Closed-form bounds for a C₂₁H₁₅ radical with four hexagons in the Hubbard model

The molecule is C₂₁H₁₅, with the SMILES [CH2]c1ccc2c3ccccc3c3ccc(C=C)cc3c2c1. Its 21 carbons, numbered in that order, have one π orbital each, and the 24 bonds are 1–2–…–17, 18–19–20–21, 2–21, 5–20, 6–11, 12–19 and 15–18. The Hamiltonian is H = −t Σ hᵢⱼ + U Σ nᵢ↑nᵢ↓, where hᵢⱼ = Σσ (c†ᵢσ cⱼσ + h.c.) hops along a bond. Here t = 1 and U = 2.4, so energies are in units of t.

We bracket E₀, the lowest energy of this finite lattice model with 21 π electrons, from the bond graph and its spectrum. Working figures are rounded, while bounds come from interval arithmetic.

Bounds are rounded outwards (lower ones down, upper ones up), and working figures to the nearest. Gaps and percentages come from the printed bounds, and a percentage after “at least” is rounded down.

The graph is bipartite, with the 11 atoms 1, 3, 5, 7, 9, 11, 13, 15, 17, 19 and 21 on one sublattice and 10 on the other, so by Lieb's theorem the ground state has spin 1/2. Its adjacency matrix A has one zero eigenvalue, and the others are ±x, where y = x² solves y¹⁰ − 24y⁹ + 241y⁸ − … + 154 = 0. So x = 2.54815, 2.08884, 2.02786, 1.59142, 1.47184, 1.28596, 1, 0.89844, 0.73016 and 0.58185. Dropping the repulsion gives E₀ ≥ −2Σx ≥ −28.450.

Langer and Mattis's bound splits H − 12.6 by spin, into two copies of Tσ + 0.6Σsᵢ(nᵢσ − ½), where Tσ is one spin's hopping and sᵢ = 2nᵢ,−σ − 1 = ±1 is conserved. With s the diagonal matrix of those signs, each is at least −½tr√(A² + 0.36 − 0.6(As + sA)). Changing sign on one sublattice reverses only the last term, so by concavity it can be dropped:
E₀ ≥ 12.6 − tr√(A² + 0.36) ≈ 12.6 − 2(2.6178 + 2.1733 + 2.1148 + 1.7008 + 1.5894 + 1.4190 + 1.1662 + 1.0804 + 0.9451 + 0.8358) − 0.6 = −19.2852, and the certified bound is E₀ ≥ −19.286.

Counting closed walks avoids the eigenvalues. From tr A² = 48, Jensen's inequality gives E₀ ≥ 12.6 − 21√(16/7 + 0.36) ≥ −21.558. The graph has 24 bonds, 35 two-bond paths, 51 three-bond paths, eight three-armed stars and four 6-cycles, so tr A⁴ = 2×24 + 4×35 = 188 and tr A⁶ = 2×24 + 12×35 + 6×51 + 12×8 + 12×4 = 918. The Gauss rule with these moments of y = x² has nodes at the roots of 822y² − 5127y + 4360, 1.016 and 5.221, with weights 14.659 and 6.341. It can only overestimate √(y + 0.36), whose fourth derivative is negative, so E₀ ≥ −19.576, which recovers 87% of the 2.272 that Jensen lost.

For upper bounds, let the two spins fill the negative levels of −A with opposite staggered potentials ±Δ. At Δ = 0.5, with ω = √(x² + Δ²), each eigenvalue ±x contributes −x²/ω to the hopping energy and Δ/ω to the total staggered moment.

x | eigenvalues | ω | x²/ω | Δ/ω
2.54815 | 2 | 2.59674 | 2.50047 | 0.19255
2.08884 | 2 | 2.14785 | 2.03145 | 0.23279
2.02786 | 2 | 2.08859 | 1.96890 | 0.23940
1.59142 | 2 | 1.66812 | 1.51825 | 0.29974
1.47184 | 2 | 1.55445 | 1.39362 | 0.32166
1.28596 | 2 | 1.37974 | 1.19855 | 0.36239
1.00000 | 2 | 1.11803 | 0.89443 | 0.44722
0.89844 | 2 | 1.02820 | 0.78506 | 0.48629
0.73016 | 2 | 0.88495 | 0.60244 | 0.56500
0.58185 | 2 | 0.76717 | 0.44130 | 0.65175
0.00000 | 1 | 0.50000 | 0.00000 | 1.00000

The hopping energy is −26.66894, and the moment per atom is m = 0.409409. Each atom's double occupancy is (1 − mᵢ²)/4, and uneven moments only lower the total, so this spin-density wave's repulsion is at most 12.6(1 − m²) ≈ 10.48804, and E₀ ≤ −16.180. A self-consistent unrestricted determinant reaches −16.304, with |n↑ − n↓| = 0.77 (1), 0.60 (17), 0.46 (21), 0.45 (16), 0.41 (3), 0.40 (18), 0.37 (4), 0.36 (14), 0.34 (13), 0.32 (7), 0.31 (2, 10), 0.30 (5), 0.29 (8, 9, 15), 0.28 (12, 20), 0.27 (19) and 0.24 (6, 11) on the atoms in brackets.

A product of singlets puts the six-electron ground state on the hexagons {2, 3, 4, 5, 20, 21}, {6, 7, 8, 9, 10, 11} and {12, 13, 14, 15, 18, 19} (at most −4.9928 each) and the two-electron one on 16–17 (1.2 − √5.44 = −1.1324), and leaves one electron on atom 1. The other five bonds average to zero, so E₀ ≤ −16.110.

With the unrestricted determinant, −19.286 ≤ E₀ ≤ −16.304, a gap of 18% of that state's binding energy from separate atoms. A matrix-product state of bond dimension 200 reaches −18.064, so at least 59% of that gap is on the upper side. Redoing the closed-form constructions at other U gives:

U | E₀ ≥ | ≤ spin-density wave | ≤ product of singlets | gap to the best of these
0.5 | −26.084 | −25.829 | −23.591 | 0.99%
1 | −23.980 | −23.218 | −21.364 | 3.3%
2 | −20.468 | −18.071 | −17.464 | 13%
4 | −15.512 | −10.974 | −11.834 | 31%
8 | −10.074 | −5.854 | −6.616 | 52%
16 | −5.680 | −2.981 | −3.427 | 66%